LiB⁷⁺ at a bond length of 4, lowest δ state: from a local energy fitted at a few configurations to a proof

An electron moves around two fixed nuclei on the z axis: A, of charge 5, at z = −2, and B, of charge 3, at z = 2. The boron nucleus is A, not B. The electron's distances are a from A and b from B. E is the lowest level with angular momentum 2 about the z axis. In atomic units, without the constant Coulomb energy between A and B,
  H = −∇²/2 + V, with V = −5/a − 3/b.
A large variational calculation gives E ≈ −2.10391 (computed), and the continuum for this symmetry starts at 0. The task is to prove a lower bound without a basis set.

Use the prolate spheroidal coordinates λ = (a + b)/4 and μ = (a − b)/4, and let p = λ² − μ², so that λ ≥ 1, −1 ≤ μ ≤ 1 and V = μ/p − 4λ/p. The lowest state is unique and has no nodes beyond those that its symmetry forces, so it is χ times a function of λ and μ, where χ = (x + iy)². As ∇²χ = 0, ∇²(χf) = χΔf, where Δf = ∇²f + 2∇χ·∇f/χ. Then
  |∇λ|² = (λ² − 1)/(4p), |∇μ|² = (1 − μ²)/(4p), ∇λ·∇μ = 0, Δλ = 3λ/(2p), Δμ = −3μ/(2p).

The local energy of φ = χ exp(−S) is
  W = Hφ/φ = V + ΔS/2 − |∇S|²/2.
For any state ψ of this form, integration by parts gives ⟨ψ|H − W|ψ⟩ = ∫|∇ψ − ψ∇φ/φ|²/2 ≥ 0, so E ≥ inf W (Barta's inequality). Here S must be finite inside the region. It may have cusps, but no kink across a surface, which would add a delta function to W. It is easy to choose the coefficients that maximize the lowest W on a sample of configurations, but that proves nothing, since the optimum tends to push W down wherever it is not sampled. So minimize W numerically to find a counterexample, a simple configuration where W is lower, add it to the sample, and optimize again. The coefficients are rounded one at a time, optimizing the rest again. Rounding can lower W a little. The final bound is a round number just below inf W, and its gap to E comes from the printed numbers. Where W can diverge, the constraint is that its leading coefficient is not negative. Limits are for ε → 0⁺.

Take S = αλ + βμ + γμ² + δμ³, for which
  W = γ(1 − μ²)/(4p) − α²(λ² − 1)/(8p) + (3α − 16)λ/(4p) + (4 − 3β)μ/(4p) + 3δμ(1 − μ²)/(4p) − 3γμ²/(2p) − 9δμ³/(4p) − (1 − μ²)(β + 2γμ + 3δμ²)²/(8p).
The last two terms of S were picked by scanning about 20 simple ones, with constants sized from the variational wave function. That scan already optimized S over all configurations, and proved E ≥ −2.127 with
  S = 3.7λ + 2.032μ − 0.89μ² − 0.24μ³.
Here the coefficients are found again from a sample, and the known optimum's gap to E sets how finely to round, and when to stop.

Begin with a sample of typical configurations, drawn at random from the variational wave function and moved to the nearest points of a coarse grid:
  λ = 1.25, μ = −0.5 (1.5 from A): W ≈ −4.19 + 0.7143α + 0.2857β − 0.1429γ − (0.2315α)² − (0.2673β − 0.2673γ + 0.2004δ)²
  λ = 1.5, μ = −1 (on the axis, 1.0 from A): W = −α²/8 + 9α/10 + 3β/5 − 6γ/5 + 9δ/5 − 28/5
  λ = 1.5, μ = −0.5 (2.0 from A): W ≈ −3.25 + 0.563α + 0.188β − 0.0938γ − (0.28α)² − (0.217β − 0.217γ + 0.162δ)²
  λ = 1.1, μ = −1 (on the axis, 0.20 from A): W = −α²/8 + 55α/14 + 25β/7 − 50γ/7 + 75δ/7 − 180/7
  λ = 2, μ = −0.5 (3.0 from A): W ≈ −2.267 + 0.4α + 0.1β − 0.05γ − (0.3162α)² − (0.1581β − 0.1581γ + 0.1186δ)²
  λ = 1.5, μ = 0 (in the midplane): W = −5α²/72 − β²/18 + α/2 + γ/9 − 8/3
The last was added because the fit to the others gave huge coefficients.

Round 1. The best coefficients for the sample are about δ = 2.5, γ = 3.928, β = 3.584 and α = 3.6, and the lowest W in it is then −2.044. That is above the computed E, so W must be lower somewhere else.
A counterexample is λ = 1, μ = 1 − ε (at B), where
  εW → 3α/8 − 3β/8 − 3γ/4 − 9δ/8 − 3/2.
With these coefficients that is −7.3, so W → −∞. Add it to the sample.

Round 2. The best coefficients for the sample are about δ = −0.19, γ = −0.86, β = 1.943 and α = 3.66, and the lowest W in it is then −2.125.
A counterexample is λ = 1.1, μ = 1 (on the axis, 0.20 from B), where
  W = −α²/8 + 55α/14 − 25β/7 − 50γ/7 − 75δ/7 − 340/21.
With these coefficients that is −2.247. Add it to the sample.

Round 3. The best coefficients for the sample are about δ = −0.2, γ = −0.87, β = 1.952 and α = 3.66, and the lowest W in it is then −2.125.
A counterexample is λ = 1.3, μ = 1 (on the axis, 0.60 from B), where
  W = −α²/8 + 65α/46 − 25β/23 − 50γ/23 − 75δ/23 − 140/23.
With these coefficients that is −2.168. Add it to the sample.

Round 4. The best coefficients for the sample are about δ = −0.2, γ = −0.88, β = 1.932 and α = 3.66, and the lowest W in it is then −2.125.
A counterexample is λ = 1.4, μ = −0.7 (1.4 from A), where
  W ≈ −4.286 + 0.7143α + 0.3571β − 0.4133γ + 0.3429δ − (0.2857α)² − (0.2082β − 0.2915γ + 0.3061δ)².
With these coefficients that is −2.137. Add it to the sample.

Round 5. The best coefficients for the sample are about δ = −0.24, γ = −0.88, β = 2.052 and α = 3.7, and the lowest W in it is then −2.126.
A counterexample is λ = 1.5, μ = 0.9 (1.2 from B), where
  W ≈ −3.542 + 0.7813α − 0.4688β − 0.8108γ − 1.05δ − (0.3294α)² − (0.1284β + 0.2312γ + 0.3121δ)².
With these coefficients that is −2.133. Add it to the sample.

Round 6. The best coefficients for the sample are about δ = −0.24, γ = −0.89, β = 2.031 and α = 3.66, and the lowest W in it is then −2.126.
A counterexample is λ = 1.4, μ = −1 (on the axis, 0.80 from A), where
  W = −α²/8 + 35α/32 + 25β/32 − 25γ/16 + 75δ/32 − 55/8.
With these coefficients that is −2.131. Add it to the sample.

Round 7. The best coefficients for the sample are about δ = −0.22, γ = −0.88, β = 1.992 and α = 3.7, and the lowest W in it is then −2.126.
A counterexample is λ = 1.47, μ = 0.95 (1.0 from B), where
  W ≈ −3.9177 + 0.87611α − 0.5662β − 1.0564γ − 1.4778δ − (0.33958α)² − (0.098412β + 0.18698γ + 0.26645δ)².
With these coefficients that is −2.1286. Add it to the sample.

Round 8. The best coefficients for the sample are about δ = −0.22, γ = −0.882, β = 1.99 and α = 3.7, and the lowest W in it is then −2.126.
No configuration is much lower now. With S = 3.7λ + 1.99μ − 0.882μ² − 0.22μ³, the inequality W ≥ −2.129, with its denominators cleared, was verified rigorously for all configurations by Bernstein subdivision. That proves E ≥ −2.129, which leaves a gap of 0.025 to the computed E. This bound is worse than the −2.127 that the scan had already proved. Without rounding, the lowest W in the sample could reach −2.126 (computed). So no coefficients can give more than about that, and the rest of the gap needs more terms.